Certified bond orders and charges of as-indacene in the Hubbard model

The molecule is C₁₂H₈, with the SMILES C1=CC2=CC=C3C=CC=C3C2=C1. Its 12 carbons, numbered in that order, have one π orbital each, and the 14 bonds are 1–2–…–12, 1–12, 3–11 and 6–10. The Hamiltonian is H = −t Σ hᵢⱼ + U Σ nᵢ↑nᵢ↓, where hᵢⱼ = Σσ (c†ᵢσ cⱼσ + h.c.) hops along a bond. Here t = 1 and U = 2, so energies are in units of t.

Consider the lowest state of this finite lattice model with 12 π electrons and total spin S = Sᶻ = 0, or the equal mixture if there are several. We bound its expectation values of 12 local operators X, such as h₁₂, n₁, n₄↑n₄↓ and S₁·S₂. A bond's order is ⟨hᵢⱼ⟩/2.

Bounds are rounded outwards (lower ones down, upper ones up, after a tiny safety margin that can shift even round values). Ratios and percentages come from the printed numbers.

The Hückel levels are −2.461, −1.938, −1.414, −1, −0.832, −0.305, −0.239, 1, 1.414, 1.700, 1.756 and 2.319, so 12 free electrons close a shell below a gap of 0.066. Atom by atom, the frontier orbitals are (0.25, 0.41, −0.13, −0.10, 0.10, 0.13, −0.41, −0.25, 0.34, 0.36, −0.36, −0.34) at −0.305 and (0.20, −0.32, −0.28, 0.37, 0.37, −0.28, −0.32, 0.20, 0.37, −0.11, −0.11, 0.37) at −0.239. A Lanczos vector of spin 0 over 853,776 determinants shows that the lowest singlet has ⟨H⟩ ≤ −10.8025, against −10.1358 for the best determinant found, a correlation energy of 0.6667. So that singlet's ⟨X⟩ lies between the least and greatest values over all moments that obey its ceiling on ⟨H⟩, make ⟨A†B⟩ a positive semidefinite matrix, and have ⟨A†Z⟩ = 0 for Z = Σnᵢ − 12 and the total Sᶻ and S⁺. They are also invariant under spin rotations and the symmetry (1↔8, 2↔7, 3↔6, 4↔5, 9↔12, 10↔11). A and B run over 1, cᵢσ, nᵢ, nᵢ↑nᵢ↓, cᵢ↑cᵢ↓ and the spins Sᵢ and the families below, together with adjoints, spin-rotated images and i ↔ j.

level | added | moments | ⟨H⟩ ≥ | room under the ceiling | room/correlation energy | seconds for all X
1 | nᵢ↓cᵢ↑ on the 12 atoms | 360 | −11.7328 | 0.9303 | 140% | 3.2
2 | Sᶻᵢcⱼ↑ + S⁻ᵢcⱼ↓ on the 14 bonds | 818 | −11.2287 | 0.4262 | 64% | 16
3 | c†ᵢσ cⱼσ′ and cᵢσ cⱼσ′ on the 14 bonds | 1332 | −11.2101 | 0.4076 | 61% | 43
4 | stationarity conditions, ⟨[H, A†B]⟩ = 0, true of any eigenstate, for A and B of the form cᵢ↑ or nᵢ↓cᵢ↑ | 1414 | −11.2054 | 0.4029 | 60% | 59

Each end of each interval on ⟨X⟩ has its own verified certificate.

X | free electrons | level 1 | level 2 | level 3 | level 4 | symmetry-averaged trial state
h₁₂ | 1.581 | [0.18, 1.87] | [0.42, 1.77] | [0.445, 1.760] | [0.564, 1.653] | 1.284
h₁,₁₂ | 0.989 | [0.17, 1.86] | [0.40, 1.76] | [0.424, 1.746] | [0.545, 1.645] | 1.106
h₂₃ | 0.777 | [0.04, 1.74] | [0.25, 1.61] | [0.278, 1.593] | [0.431, 1.490] | 0.866
h₃₄ | 1.403 | [0.10, 1.80] | [0.45, 1.69] | [0.467, 1.676] | [0.609, 1.538] | 1.244
h₃,₁₁ | 0.928 | [−0.01, 1.63] | [0.24, 1.44] | [0.260, 1.426] | [0.439, 1.272] | 0.857
h₁₂ − h₃,₁₁ | 0.653 | [−0.94, 1.45] | [−0.63, 1.20] | [−0.599, 1.174] | [−0.379, 0.953] | 0.427
n₁ | 1.069 | [0.56, 1.47] | [0.71, 1.33] | [0.718, 1.319] | [0.863, 1.150] | 1.031
n₄ | 0.811 | [0.53, 1.39] | [0.64, 1.26] | [0.651, 1.248] | [0.764, 1.147] | 0.952
n₄↑n₄↓ | 0.165 | [−0.01, 0.45] | [0.01, 0.35] | [0.018, 0.344] | [0.054, 0.288] | 0.157
n₁₀↑n₁₀↓ | 0.309 | [0.00, 0.49] | [0.03, 0.39] | [0.039, 0.384] | [0.082, 0.308] | 0.198
S₁·S₂ | −0.234 | [−0.69, 0.69] | [−0.56, 0.07] | [−0.537, 0.058] | [−0.468, 0.043] | −0.292
S₃·S₁₁ | −0.081 | [−0.66, 0.66] | [−0.42, 0.11] | [−0.394, 0.099] | [−0.354, 0.085] | −0.094

No level proves that bond 1–2 has a higher order than 3–11, that the interaction lowers ⟨S₁·S₂⟩, that atom 1 has a negative π charge or that atom 4 has a positive π charge, as in the trial state. Subtracting level 4's intervals of h₁₂ and h₃,₁₁ would give [−0.708, 1.214], 1.44 times as wide as bounding the difference itself. Stationarity narrows the intervals by 11% for S₃·S₁₁ up to 52% for n₁.

A worse trial state raises the ceiling. At level 3 the interval for h₃,₁₁ then grows like this:

ceiling raised by | room | interval | width/√room
0 | 0.4076 | [0.260, 1.426] | 1.8
0.4 | 0.8076 | [0.018, 1.612] | 1.8
1 | 1.4076 | [−0.245, 1.777] | 1.7
6 | 6.4076 | [−1.478, 2.001] | 1.4

From the first row to the third, the width goes as the room to the power 0.44, near the ½ expected if the least energy at fixed ⟨X⟩ is quadratic in ⟨X⟩.